Rotational levels of ⁸⁹Y¹²⁷I up to J = 80

For the ¹Σ⁺ state of ⁸⁹Y¹²⁷I, let ρ = r/(2.814 Å) > 0 be the scaled bond length and z = 1 − 1/ρ. At rotational quantum number J, in cm⁻¹,

H_J = 0.04072(−d²/dρ² + J(J + 1)/ρ²) + V, V = 263700z² − 337000z³ − 297000z⁴ + 246000z⁵ + 26000000z⁶.

The constant B = 0.04072 belongs to the reduced mass 52.28 u. V was fitted to CCSD(T)/def2-TZVPP energies from 2.55 to 3.14 Å (rms error 0.9 cm⁻¹ about its unrounded minimum) and made to keep a single well outside that range; the rounded numbers define H_J.

Bound the lowest eigenvalue E(J) for J ≤ 80, and the rotational constant B₀ = 0.04072⟨1/ρ²⟩ of the J = 0 state. All claims are about this model, not about experiment.

Bounds, including the coefficients of linear ones, the range of B₀'s percentage change and any figure marked "at least", are rounded outwards (lower ones down, upper ones up). Gaps and percentages come from the printed numbers.

By Sturm's theorem V ≥ 220600(z − 0.00014)² − 0.03 for all z < 1. The right side is Kratzer's potential, 220600/ρ² − 441138.2/ρ + 220538.2. Its 1/ρ² term joins the centrifugal one, leaving a Coulomb problem at any J. With g = 220600/0.04072 = 5417485.27 and n = ½ + √(g + (J + ½)²),

E(J) ≥ 220600·0.99986²·(1 − g/n²) − 0.03.

At J = 0, n = 2328.049251 and E ≥ 94.7; at J = 80, n = 2329.440857 and E ≥ 358.0. The curve 220000z², also under V and with its own g = 5402750.49, gives a lower bound β on the next level when n is raised by 1.

Trial functions ρ^p exp(−bρ) have rational moments. For J = 0 take p = 2541.96 and b = 2540, so that (5083.92 − k)⟨zᵏ⁺¹⟩ = (3.92 − 2k)⟨zᵏ⟩ + k⟨zᵏ⁻¹⟩ and ⟨z⟩ = 0.000771, ⟨z²⟩ = 0.000197029, ⟨z³⟩ = 3.004×10⁻⁷, ⟨z⁴⟩ = 1.16×10⁻⁷, ⟨z⁵⟩ = 1.43×10⁻¹⁰ and ⟨z⁶⟩ = 1.14×10⁻¹⁰. The kinetic energy is 0.04072·2540²/5082.92 = 51.6847 and ⟨V⟩ = 51.9564 − 0.1012 − 0.0345 + 4×10⁻⁵ + 0.0030. The sum ε, rounded up below, is an upper bound, and with the variance σ² Temple's lower bound is ε − σ²/(β − ε).

J | Kratzer's bound | p | b | ε | σ² | β | Temple's bound
0 | 94.7 | 2541.96 | 2540 | 103.509 | 5.18 | 283.6 | 103.479
20 | 111.7 | 2542.1 | 2540 | 120.587 | 5.18 | 300.7 | 120.557
40 | 161.3 | 2542.6 | 2540 | 170.183 | 5.16 | 350.3 | 170.153
60 | 243.4 | 2543.4 | 2540 | 252.260 | 5.16 | 432.3 | 252.230
80 | 358.0 | 2538.5 | 2534 | 366.756 | 5.19 | 546.7 | 366.726

At J = 80 the gap between the bounds, relative to the rotational energy 263.2, is 3.3% with Kratzer's curve (200 ms) and 0.011% with Temple's (70 ms, given β). Mixing in the powers ρ^(p−2) to ρ^(p+2) gives [366.746642, 366.746649], or 2.7×10⁻⁶% (4 ms, given β, p and b), and with ρ^(p−4) to ρ^(p+4) the gap is 3.8×10⁻⁷% (6 ms). Those nine functions give 103.500071 ≤ E(0) ≤ 103.500072, 120.578381 ≤ E(20) ≤ 120.578382, 170.174206 ≤ E(40) ≤ 170.174207, 252.250659 ≤ E(60) ≤ 252.250660 and 366.746647 ≤ E(80) ≤ 366.746648.

H_J is linear in λ = J(J + 1), so E is a minimum of linear functions and concave in λ. It lies above the chord from λ = 0 to 6480, and below the line given by the J = 0 trial function, whose ⟨1/ρ²⟩ is 5080²/(5083.92·5082.92). For all 81 values of J at once,

103.5 + 0.0406244λ ≤ E(J) ≤ 103.509 + 0.0406653λ.

At J = 40 (λ = 1640) this reads 170.124016 ≤ E ≤ 170.200092. The chord loses 0.050 there, against 8.9 for Kratzer's curve.

B₀ is the slope at λ = 0, so it lies between the slopes of the chords on either side. The operator is just as well defined for the unphysical λ = ±¼. Thirteen functions give E ≥ 103.48990471754 at λ = −¼, E ≤ 103.50007104005 at 0 and E ≥ 103.51023736175 at ¼, so 0.0406652868 ≤ B₀ ≤ 0.0406652901. Zero-point motion thus changes the rotational constant of ⁸⁹Y¹²⁷I by −0.1344% to −0.1343%. Dunham's first-order estimate, with ω = 2√(0.04072·263700) and a₁ = −337000/263700 − 2, is B + 3B²(1 + a₁)/ω = 0.0406653242, too high by at least 3.4×10⁻⁸.

Concavity also makes the rigid rotor E(0) + B₀λ an upper bound. Its certified excess, beside the usual centrifugal estimate (0.04072²/263700)λ², is:

J | excess | estimate
20 | [0.0011094, 0.0011129] | 0.001109185
40 | [0.0169343, 0.0169418] | 0.0169119
60 | [0.084360, 0.084375] | 0.084230
80 | [0.264481, 0.264505] | 0.264031

At J = 80 the estimate is too low by at least 0.00044.

Gaps and ratios use the printed bounds unless stated. Intermediate decimals and uncertified values are each rounded from full precision.